A waveguide of width 3 with two bulges

x | 0 | 4 | 5 | 8 | 12 | 15 | 18 | 20 | 21 | 22 | 24
ceiling | 3 | 3 | 1 | 4 | 1 | 0 | 0 | 3 | 1 | 0 | 0
floor | 0 | 1 | −1 | 0 | 0 | −1 | −1 | −1 | −2 | −1 | −3

Two hard walls run straight between these heights, and level beyond them. Bound the eigenvalues λₙ of −∇² below the continuum.

Bounds are rounded outwards (lower ones down, upper ones up).

The continuum's edge is π²/9 = 1.096623. A cross-section of width w costs at least V = π²/w², so the lowest level of −f″ + Vf is a lower bound. Trial states f(x) times the local transverse ground state instead see W = V + (π²(a² + ab + b²)/3 + (a − b)²/4)/w², where a and b are the floor's and ceiling's slopes. So every level of −f″ + Wf is an upper bound (Born–Huang).

x | w | a, b | Ww²
0 to 4 | 3 to 2 | 1/4, 0 | 49π²/48 + 1/64 = 10.09
4 to 5 | 2 | −2, −2 | 5π² = 49.35
5 to 8 | 2 to 4 | 1/3, 1 | 40π²/27 + 1/9 = 14.73
8 to 12 | 4 to 1 | 0, −3/4 | 19π²/16 + 9/64 = 11.86
12 to 15 | 1 | −1/3, −1/3 | 10π²/9 = 10.97
15 to 18 | 1 | 0, 0 | π² = 9.870
18 to 20 | 1 to 4 | 0, 3/2 | 7π²/4 + 9/16 = 17.83
20 to 21 | 4 to 3 | −1, −2 | 10π²/3 + 1/4 = 33.15
21 to 22 | 3 to 1 | 1, −1 | 4π²/3 + 1 = 14.16
22 to 24 | 1 to 3 | −1, 0 | 4π²/3 + 1/4 = 13.41

At the energy edge − κ², the solution that decays on the left starts with f′/f = κ. By Sturm, a level lies lower exactly if f has a node or ends with f′/f < −κ. In unit steps, integrate with each step's least V at κ = 0.35, and with its largest W at κ = 0. The integration carries unrounded values.

to x | w there | least V | f′/f | largest W | f′/f
1 | 11/4 | 1.097 | 0.350 | 1.334 | 0.221
2 | 5/2 | 1.305 | 0.493 | 1.615 | 0.559
3 | 9/4 | 1.579 | 0.708 | 1.993 | 0.876
4 | 2 | 1.950 | 0.943 | 2.523 | 1.161
5 | 2 | 2.467 | 1.195 | 12.337 | 3.349
6 | 8/3 | 1.388 | 0.760 | 3.683 | 1.654
7 | 10/3 | 0.888 | 0.377 | 2.072 | 1.059
8 | 4 | 0.617 | −0.021 | 1.326 | 0.641
9 | 13/4 | 0.617 | −0.439 | 1.123 | 0.408
10 | 5/2 | 0.934 | −0.862 | 1.898 | 0.790
11 | 7/4 | 1.579 | −1.282 | 3.873 | 1.624
12 | 1 | 3.223 | 0.334 | 11.861 | 3.278
13 | 1 | 9.870 | 2.970 | 10.966 | 3.142
14 | 1 | 9.870 | 2.982 | 10.966 | 3.142
15 | 1 | 9.870 | 2.983 | 10.966 | 3.142
16 | 1 | 9.870 | 2.983 | 9.870 | 2.962
17 | 1 | 9.870 | 2.983 | 9.870 | 2.962
18 | 1 | 9.870 | 2.983 | 9.870 | 2.962
19 | 5/2 | 1.579 | 0.998 | 17.834 | 4.1
20 | 4 | 0.617 | 0.276 | 2.853 | 1.425
21 | 3 | 0.617 | −0.099 | 3.683 | 1.600
22 | 1 | 1.097 | 0.020 | 14.159 | 3.612
23 | 2 | 2.467 | 1.033 | 13.409 | 3.509
24 | 3 | 1.097 | 0.577 | 3.352 | 1.563

The first ends above −0.35 with no node, so no level is below 0.9741. The second fails to show binding. These and finer steps give these levels, where with V only the first is a bound:

step | levels with V | with W
1 | 0.9762 | unbound
1/4 | 1.08683 | unbound
1/32 | unbound | unbound

Neumann cuts at x = 0 and 24 leave level 1 at or above 1.331, so no level lies below the edge.